Ground-state bootstrap of a chain of double wells

On the whole of ℝ⁴, with ħ = 1, H = ½(p_x² + p_y² + p_z² + p_w²) + V and
  V = −0.5(x² + y² + z² + w²) + 0.25(x⁴ + y⁴ + z⁴ + w⁴) + 0.25[(x − y)⁴ + (y − z)⁴ + (z − w)⁴].
Bound the ground energy E₀ on both sides.

Bounds, including derived ones, are rounded outwards (lower ones down, upper ones up). Widths, growth factors and percentages come from the printed numbers.

Expanded, V = 0.5x⁴ − x³y + 1.5x²y² − xy³ + 0.75y⁴ − y³z + 1.5y²z² − yz³ + 0.75z⁴ − z³w + 1.5z²w² − zw³ + 0.5w⁴ − 0.5x² − 0.5y² − 0.5z² − 0.5w². The ground state is invariant under (x, y, z, w) → (−x, −y, −z, −w) and (x, y, z, w) → (w, z, y, x). The partial derivatives of V are
  V_x = 2x³ − 3x²y + 3xy² − y³ − x
  V_y = −x³ + 3x²y − 3xy² + 3y³ − 3y²z + 3yz² − z³ − y
  V_z = −y³ + 3y²z − 3yz² + 3z³ − 3z²w + 3zw² − w³ − z
  V_w = −z³ + 3z²w − 3zw² + 2w³ − w
Stationarity, ⟨[H, O]⟩ = 0, gives
  O = xp_x: ⟨p_x²⟩ = 2⟨x⁴⟩ − 3⟨x³y⟩ + 3⟨x²y²⟩ − ⟨xy³⟩ − ⟨x²⟩
  O = yp_y: ⟨p_y²⟩ = −⟨x³y⟩ + 3⟨x²y²⟩ − 3⟨xy³⟩ + 3⟨y⁴⟩ − 3⟨y³z⟩ + 3⟨y²z²⟩ − ⟨yz³⟩ − ⟨y²⟩
  O = xp_y − yp_x: −⟨x⁴⟩ + ⟨x³y⟩ − 3⟨xy²z⟩ + 3⟨xyz²⟩ − ⟨xz³⟩ + ⟨y⁴⟩ = 0
  O = xp_z − zp_x: −2⟨x³z⟩ + 3⟨x²yz⟩ − ⟨xy³⟩ − 3⟨xyz²⟩ + 3⟨xz³⟩ − 3⟨xz²w⟩ + 3⟨xzw²⟩ − ⟨xw³⟩ + ⟨y³z⟩ = 0
  O = yp_w − wp_y: ⟨x³w⟩ − 3⟨x²yw⟩ + 3⟨xy²w⟩ − 3⟨y³w⟩ + 3⟨y²zw⟩ − ⟨yz³⟩ − 3⟨yzw²⟩ + 2⟨yw³⟩ + ⟨z³w⟩ = 0
  O = zp_w − wp_z: ⟨y³w⟩ − 3⟨y²zw⟩ + 3⟨yz²w⟩ − ⟨z⁴⟩ − ⟨zw³⟩ + ⟨w⁴⟩ = 0
So E₀ = ⟨ε⟩, with ε = 1.5x⁴ − 3x³y + 4.5x²y² − 3xy³ + 2.25y⁴ − 3y³z + 4.5y²z² − 3yz³ + 2.25z⁴ − 3z³w + 4.5z²w² − 3zw³ + 1.5w⁴ − x² − y² − z² − w².

Every state has ⟨O†O⟩ ≥ 0, and the ground state also has ⟨O†[H, O]⟩ ≥ 0, as O cannot lower its energy. For O = ∂_x + W, with a polynomial W, these are ⟨P⟩ ≥ 0 and ⟨N⟩ ≥ 0, where
  P = xV_x + W² − W_x, N = ½V_xx − 2WV_x + 0.5|∇W|², and likewise in the other variables.

From below:
  O = ∂_x + 0.9x − 0.5y − 0.1z: P₁ = 2x⁴ − 3x³y + 3x²y² − xy³ − 0.19x² − 0.9xy − 0.18xz + 0.25y² + 0.1yz + 0.01z² − 0.9
  O = ∂_y − 0.5x + 1.2y − 0.3z − 0.1w: P₂ = −x³y + 3x²y² − 3xy³ + 3y⁴ − 3y³z + 3y²z² − yz³ + 0.25x² − 1.2xy + 0.3xz + 0.1xw + 0.44y² − 0.72yz − 0.24yw + 0.09z² + 0.06zw + 0.01w² − 1.2
  O = ∂_z − 0.1x − 0.3y + 1.2z − 0.5w: P₃ = −y³z + 3y²z² − 3yz³ + 3z⁴ − 3z³w + 3z²w² − zw³ + 0.01x² + 0.06xy − 0.24xz + 0.1xw + 0.09y² − 0.72yz + 0.3yw + 0.44z² − 1.2zw + 0.25w² − 1.2
  O = ∂_w − 0.1y − 0.5z + 0.9w: P₄ = −z³w + 3z²w² − 3zw³ + 2w⁴ + 0.01y² + 0.1yz − 0.18yw + 0.25z² − 0.9zw − 0.19w² − 0.9
  ε − 0.5P₁ − 0.5P₂ − 0.5P₃ − 0.5P₄ = 0.5x⁴ − x³y + 1.5x²y² − xy³ + 0.75y⁴ − y³z + 1.5y²z² − yz³ + 0.75z⁴ − z³w + 1.5z²w² − zw³ + 0.5w⁴ − 1.035x² + 1.02xy + 0.06xz − 0.1xw − 1.395y² + 0.62yz + 0.06yw − 1.395z² + 1.02zw − 1.035w² + 2.1
This is 0.78 plus a sum of squares, whose exact Gram matrix has size 11.
Hence E₀ ≥ 0.78.

From above:
  O = ∂_x + 2.1x − 0.3y: N₅ = −8.4x⁴ + 13.8x³y − 14.4x²y² + 6xy³ − 0.6y⁴ + 7.2x² − 3.6xy + 1.5y² + 1.75
  O = ∂_y − 0.3x + 2.5y − 0.2z: N₆ = −0.6x⁴ + 6.8x³y − 0.4x³z − 16.8x²y² + 1.2x²yz + 16.8xy³ − 3xy²z + 1.8xyz² − 0.6xz³ − 15y⁴ + 16.2y³z − 16.2y²z² + 6.2yz³ − 0.4z⁴ + 1.5x² − 3.6xy + 9.5y² − 3.4yz + 1.5z² + 2.69
  O = ∂_z − 0.2y + 2.5z − 0.3w: N₇ = −0.4y⁴ + 6.2y³z − 0.6y³w − 16.2y²z² + 1.8y²zw + 16.2yz³ − 3yz²w + 1.2yzw² − 0.4yw³ − 15z⁴ + 16.8z³w − 16.8z²w² + 6.8zw³ − 0.6w⁴ + 1.5y² − 3.4yz + 9.5z² − 3.6zw + 1.5w² + 2.69
  O = ∂_w − 0.3z + 2.1w: N₈ = −0.6z⁴ + 6z³w − 14.4z²w² + 13.8zw³ − 8.4w⁴ + 1.5z² − 3.6zw + 7.2w² + 1.75
  −ε − 0.24N₅ − 0.19N₆ − 0.19N₇ − 0.24N₈ = 0.63x⁴ − 1.604x³y + 0.076x³z + 2.148x²y² − 0.228x²yz − 1.632xy³ + 0.57xy²z − 0.342xyz² + 0.114xz³ + 0.82y⁴ − 1.256y³z + 0.114y³w + 1.656y²z² − 0.342y²zw − 1.256yz³ + 0.57yz²w − 0.228yzw² + 0.076yw³ + 0.82z⁴ − 1.632z³w + 2.148z²w² − 1.604zw³ + 0.63w⁴ − 1.013x² + 1.548xy − 1.45y² + 1.292yz − 1.45z² + 1.548zw − 1.013w² − 1.8622
This is −3.2 plus a sum of squares, whose exact Gram matrix has size 10.
Hence E₀ ≤ 3.2.

Give weight 1 to x, y, z and w and weight 2 to each momentum. Both conditions, for all O up to a total weight, and stationarity, for products of two such O, form a semidefinite program in the moments. Its least and greatest ⟨H⟩ bound E₀, and its duals are checked exactly. The width between the bounds is relative to the zero-point energy, E₀ − min V ≈ 2.69.

constraints | free moments | lower | upper | width | seconds
⟨V⟩ with position moments only | 25 | −1.0001 | none | — | 0.03
weight 2, without ⟨O†[H, O]⟩ ≥ 0 | 23 | 0.86 | none | — | 0.05
weight 2 (19 operators) | 23 | 0.86 | 2.69 | 0.68 | 0.08
weight 3 (55 operators) | 79 | 1.675 | 1.86 | 0.069 | 0.7
weight 4 (140 operators) | 209 | 1.68910 | 1.6948 | 0.0021 | 15

Trial states give E₀ ≤ 2.07 (Hartree product) and E₀ ≤ 1.68932 (15 oscillator states a variable). The bootstrap's upper bound passes the first at weight 3.

With constraints left out at weight 3, each bound's distance from the opposite end of the best interval, [1.68910, 1.68932], grows by the factor in brackets:

restriction | lower | upper
momenta appear in no product | 1.659 (×2.1) | 2.53 (×4.9)
⟨O†[H, O]⟩ ≥ 0 only to weight 2, stationarity kept | 0.86 (×58) | 2.69 (×5.9)
⟨O†O⟩ only to weight 2 | 0.86 (×58) | 2.67 (×5.7)
no O of weight 3 acts on x or w | 1.19 (×35) | 2.24 (×3.2)
no O of weight 3 acts on y or z | 1.15 (×38) | 2.40 (×4.2)

The same constraints bound other means. The further columns are uncertified.

mean of | certified at weight 3 | a loose optimum at weight 2, without ⟨O†[H, O]⟩ ≥ 0 | Hartree product state
x² | [0.47, 0.61] | 0.8097 | 0.46
y² | [0.41, 0.55] | 0.71 | 0.38
xy | [0.17, 0.32] | 0.43 | 0.10
yw | [0.07, 0.24] | 0.28 | 0.10
x⁴ | [0.65, 0.88] | 0.8129 | 0.55
p_x² | [0.624, 0.716] | 0.47 | 0.72

The loose optimum has ⟨x⁴⟩/⟨x²⟩² = 1.24, while the true ratio is in [1.7, 4.0]. A Gaussian with variances 0.34, 0.27, 0.27 and 0.34, centred at (0.29, 0.3, 0.3, 0.29), gives E₀ ≤ 2.104, above the best upper bound by 15% of the zero-point energy. The harmonic approximation min V + ½Σω, with min V ≈ −1 and ω ≈ 1.41, 1.41, 1.41, 1.41, gives 1.82, which is provably too high.